Replacing the long-range repulsion in p-divinylbenzene by a short-range lower bound

The molecule is C₁₀H₁₀, with the SMILES C=Cc1ccc(C=C)cc1. Its 10 carbons, numbered in that order, have one π orbital each, and the 10 bonds are 1–2–…–8, 9–10, 3–10 and 6–9. The Hamiltonian is H = −Σ tᵢⱼhᵢⱼ + U Σ nᵢ↑nᵢ↓ + Σ Vᵢⱼ(nᵢ − 1)(nⱼ − 1), where hᵢⱼ = Σσ (c†ᵢσ cⱼσ + h.c.) hops along a bond. The hopping tᵢⱼ is 2.6 eV on 1–2 and 7–8, 2.2 eV on 2–3 and 6–7, and 2.4 eV on the other bonds, with U = 8 eV. The geometry is idealized as flat, with bonds of 1.4 Å, regular rings, radial bonds from the rings and 120° angles in the chains; 1–2–3–4 and 9–6–7–8 are trans. The last sum has each pair of atoms once. At r Å apart, Vᵢⱼ is the screened form U/(2√(1 + 0.6117r²)) rounded to 0.01 eV, which at the shortest distances gives 2.70 eV at 1.40 Å, 1.87 eV at 2.42 Å and 1.66 eV at 2.80 Å.

E₀ is the lowest energy of this finite Pariser–Parr–Pople model with 10 π electrons. How much of the repulsion can a short-range model keep, while staying below it as an operator?

Bounds are rounded outwards (lower ones down, upper ones up), and the uniform repulsion W is rounded down. Errors come from the printed numbers.

Up to one-body terms the repulsion is ½Σᵢⱼ Vᵢⱼnᵢnⱼ, with Vᵢᵢ = U. Its rows for inequivalent atoms are:
atom 1: 8.00, 2.70, 1.87, 1.31, 1.02, 0.98, 0.78, 0.68, 1.16, 1.66
atom 2: 2.70, 8.00, 2.70, 1.87, 1.31, 1.16, 0.89, 0.78, 1.31, 1.87
atom 3: 1.87, 2.70, 8.00, 2.70, 1.87, 1.66, 1.16, 0.98, 1.87, 2.70
atom 4: 1.31, 1.87, 2.70, 8.00, 2.70, 1.87, 1.31, 1.16, 1.66, 1.87
atom 5: 1.02, 1.31, 1.87, 2.70, 8.00, 2.70, 1.87, 1.66, 1.87, 1.66

Put xᵢ = nᵢ − 1, so that Σxᵢ = 0; all eigenvalues below are on such neutral vectors. If V − W is positive semidefinite on them, dropping ½x·(V − W)x can only lower the energy. This is Onsager's argument, and it leaves the repulsion W and a one-body potential. The simpler model's ground state, tried in the full H, also gives an upper bound. A uniform on-site W can be as large as V's least eigenvalue, 4.613 eV, whose charge pattern is (0.09, −0.20, 0.46, −0.33, 0.35, −0.46, 0.20, −0.09, 0.33, −0.35). With W = 4.61 eV, the dropped term's mean in H's numerical ground state is spread over V's eigenvectors as follows.

eigenvalue v | ⟨x²⟩ along it | ½(v − 4.61)⟨x²⟩
4.613 | 0.6436 | 0.001
4.791 | 0.5223 | 0.047
5.076 | 0.4826 | 0.112
5.106 | 0.5133 | 0.127
5.460 | 0.4864 | 0.207
6.146 | 0.2520 | 0.194
7.221 | 0.2210 | 0.289
7.749 | 0.0825 | 0.129
10.363 | 0.0738 | 0.212

A small semidefinite program then chooses, for each of three ranges, a W that is positive semidefinite on neutral vectors and makes that mean nearly least, and V − W ⪰ 0 is checked exactly after rounding. The table has one entry of each symmetry class where some W isn't 0.

atom or pair | V | W on-site | W up to one bond | W up to two bonds
1 | 8.00 | 5.43 | 6.35 | 6.19
2 | 8.00 | 4.79 | 5.74 | 6.14
3 | 8.00 | 4.08 | 5.24 | 6.07
4 | 8.00 | 5.04 | 5.64 | 6.27
5 | 8.00 | 4.60 | 5.75 | 5.84
1–2 | 2.70 | 0 | 0.88 | 0.94
2–3 | 2.70 | 0 | 0.40 | 1.04
3–4 | 2.70 | 0 | 0.38 | 0.92
3–10 | 2.70 | 0 | 0.44 | 0.75
4–5 | 2.70 | 0 | 0.70 | 0.91
1–3 | 1.87 | 0 | 0 | 0.38
2–4 | 1.87 | 0 | 0 | 0.36
2–10 | 1.87 | 0 | 0 | 0.12
3–5 | 1.87 | 0 | 0 | 0.16
3–9 | 1.87 | 0 | 0 | 0.19
4–10 | 1.87 | 0 | 0 | 0.07

Each interacting model's energy is certified by Barta's inequality in Lieb's cone of spin-reflection-positive states, in about 0.3 s. The best determinant found, which breaks spin symmetry with |n↑ − n↓| up to 0.41, gives −17.767 eV, which is 2.279 eV above the last row's upper bound. Errors are measured from that bound, as shares of this correlation energy.

W | largest eigenvalue of V − W | dropped term's mean in H's state | Σ⟨nᵢ↑nᵢ↓⟩ in the simpler model | E₀ ≥ | E₀ ≤ | lower bound's error
none (Hartree) | 10.36 | 8.873 | 2.50 | −31.278 | −17.691 | 493%
uniform on-site | 5.75 | 1.318 | 1.77 | −21.454 | −19.949 | 62%
on-site | 5.56 | 1.085 | 1.73 | −21.206 | −19.964 | 51%
up to one bond | 3.63 | 0.435 | 1.68 | −20.496 | −20.031 | 20%
up to two bonds | 2.62 | 0.212 | 1.66 | −20.264 | −20.040 | 9.6%
all of V | 0.00 | 0.000 | 1.64 | −20.047 | −20.046 | –

Cutting V off in the fluctuations x, while keeping the one-body potential, isn't safe. Taking U alone or U and the bonds' Vᵢⱼ as W leaves least eigenvalues of −3.39 and −3.92 eV in V − W, and gives energies of about −16.332 and −19.958 eV, both above E₀.